Order of two Bloch levels at K in a hexagonal lattice with plane group p6mm

A particle in the infinite continuum has H = −∇² + V, with

V = 0.3 C₁
C₁ = cos x + cos y + cos(x − y)

The coordinates are the phases bᵢ·r of the cell's reciprocal basis, so ∇² = ∂x² + ∂x∂y + ∂y², with energies in units of ħ²b₁²/2m. Reciprocal vectors G = (h, j) have integer entries, and |G|² = h² + hj + j².

At Bloch vectors ±k, with k = (1/3, 1/3), sector A is odd under (x, y) → (−x, −x + y) and (x, x − y). Sector B is even under (−x, −x + y), and odd under (−x + y, y). Bound their lowest levels, E_A and E_B, and Δ = E_B − E_A.

Bounds are rounded outwards (lower ones down, upper ones up). Percentages and bounds on Δ come from the printed numbers.

Term by term V ≥ −(0.3×3) = −0.9, and subdividing the cell proves V ≥ v = −0.451.

Sector A has symmetrized waves of kinetic energy 1/3, 4/3, 7/3, …, of which seven are needed.

function | kinetic energy t | mean square
f₁ = cos(2x/3 − y/3) − cos(x/3 + y/3) | 1/3 | 1
f₂ = cos(4x/3 − 2y/3) − cos(2x/3 + 2y/3) | 4/3 | 1
f₃ = cos(5x/3 − y/3) − cos(4x/3 + y/3) | 7/3 | 1
f₄ = cos(5x/3 − 4y/3) − cos(x/3 + 4y/3) | 7/3 | 1
f₅ = cos(4x/3 − 5y/3) − cos(x/3 − 5y/3) | 7/3 | 1
f₆ = cos(7x/3 − 2y/3) − cos(5x/3 + 2y/3) | 13/3 | 1
f₇ = cos(7x/3 − 5y/3) − cos(2x/3 + 5y/3) | 13/3 | 1

C₁f₁ = −(1/2) f₁ − (1/2) f₂ + (1/2) f₃ + (1/2) f₄
Vf₁ = −0.15 f₁ − 0.15 f₂ + 0.15 f₃ + 0.15 f₄
C₁f₂ = −(1/2) f₁ − (1/2) f₃ + (1/2) f₅ + (1/2) f₆ + (1/2) f₇
Vf₂ = −0.15 f₁ − 0.15 f₃ + 0.15 f₅ + 0.15 f₆ + 0.15 f₇

So f₁ has energy θ = 1/3 − 0.15 = 11/60, and squared couplings (after normalization) w₂ = 0.15² = 0.0225, w₃ = 0.15² = 0.0225 and w₄ = 0.15² = 0.0225. Orthogonal to f₁ and f₂, H ≥ t + v ≥ 7/3 − 0.451 = 5647/3000. So E = 0.1412 is a lower bound if the Schur complement of H − E on f₁ and f₂ is nonnegative. Each other function lowers that by at most the product of its couplings over t + v − E, which leaves [[a, b], [b, c]], with
a = 79/1875 − 0.045/(26117/15000) ≥ 0.01628
c = 8941/7500 − 0.045/(26117/15000) − 0.045/(56117/15000) ≥ 1.15425
|b| = |−0.15 + 0.0225/(26117/15000)| ≤ 0.13708
As a > 0 and ac ≥ b², E_A ≥ 0.1412. From above, f₁ + u f₂ has energy (11/60 − 0.3 u + (4/3) u²)/(1 + u²), and u = 0.13 gives E_A ≤ 0.1641.

Sector B starts at t = 1/3, 4/3, 7/3, …, of which four are needed.

function | t | mean square
g₁ = sin(2x/3 − y/3) − sin(x/3 − 2y/3) − sin(x/3 + y/3) | 1/3 | 3/2
g₂ = sin(4x/3 − 2y/3) − sin(2x/3 − 4y/3) − sin(2x/3 + 2y/3) | 4/3 | 3/2
g₃ = sin(5x/3 − 4y/3) + sin(5x/3 − y/3) − sin(4x/3 − 5y/3) − sin(4x/3 + y/3) − sin(x/3 − 5y/3) − sin(x/3 + 4y/3) | 7/3 | 3
g₄ = sin(7x/3 − 5y/3) + sin(7x/3 − 2y/3) − sin(5x/3 − 7y/3) − sin(5x/3 + 2y/3) − sin(2x/3 − 7y/3) − sin(2x/3 + 5y/3) | 13/3 | 3

C₁g₁ = g₁ − g₂ + (1/2) g₃
Vg₁ = 0.3 g₁ − 0.3 g₂ + 0.15 g₃
C₁g₂ = −g₁ − (1/2) g₃ + (1/2) g₄
Vg₂ = −0.3 g₁ − 0.15 g₃ + 0.15 g₄

Here θ = 1/3 + 0.3 = 19/30, and w₂ = 0.3² = 0.09 and w₃ = 0.15²×2 = 0.045. Keeping g₁ and g₂, with E = 0.508 below 7/3 − 0.451:
a = 47/375 − 0.045/(4123/3000) ≥ 0.0925
c = 619/750 − 0.045/(4123/3000) − 0.045/(10123/3000) ≥ 0.7792
|b| = |−0.3 + 0.045/(4123/3000)| ≤ 0.2673
As a > 0 and ac ≥ b², E_B ≥ 0.508. From above, g₁ + u g₂ has energy (19/30 − 0.6 u + (4/3) u²)/(1 + u²), and u = 0.37 gives E_B ≤ 0.523.

So far 0.3439 ≤ Δ ≤ 0.3818, which already puts A lower. Now let P project on a sector's n functions of least kinetic energy, listed above or not. Ritz's upper bound ignores the rest. Schur's lower bound keeps the couplings to them, but lowers V to −0.451 among them. Aronszajn's lowers W = V + 0.451 ≥ 0 to WP(PWP)⁻¹PW, and also bounds the second level, which Temple's inequality needs.

sector | n | Ritz (upper) | Schur | Aronszajn | Temple | (upper − best lower)/splitting | time
A | 1 | 0.184 | 0.127 | 0.136 | 0.097 | 13% | 3 ms
A | 5 | 0.14716 | 0.14677 | 0.14679 | 0.14581 | 0.10% | 3 ms
A | 12 | 0.14682475 | 0.14682414 | 0.14682415 | 0.14682031 | 0.00016% | 3 ms
B | 1 | 0.64 | 0.41 | 0.45 | 0.36 | 52% | 3 ms
B | 3 | 0.5141 | 0.5120 | 0.5121 | 0.5062 | 0.55% | 2 ms
B | 7 | 0.5123770 | 0.5123757 | 0.5123757 | 0.5123650 | 0.00036% | 2 ms

Hence 0.36555095 ≤ Δ ≤ 0.36555285, and A is lower. Among all the levels at this k (uncertified), E_A is shared by bands 1 and 2 and E_B is band 3.

First-order perturbation theory gives Δ = 0.45. Second order gives 11/60 − 0.0225/1 − 0.045/2 ≈ 0.1383 for A, which is provably too low, by about 2.3% of |Δ|. For B it gives 19/30 − 0.09/1 − 0.045/2 ≈ 0.5208, which is provably too high, by about 2.3% of |Δ|.

Against E_A ≈ 0.1468242 (from a more precise calculation), at n = 5 the Ritz value, 0.1471553, is 0.0003311 too high and the Schur bound, 0.1467732, is 0.0000510 too low. The omitted part of the state has mean kinetic energy 4.6 and mean potential 0.14 (uncertified), where the bound assumes −0.451. Giving every omitted function the least of their kinetic energies, 13/3, makes the Schur bound 0.1467392, which multiplies its error by 1.7. Using the floor −0.9 instead makes the Schur bound 0.1467241, which multiplies its error by 2.0.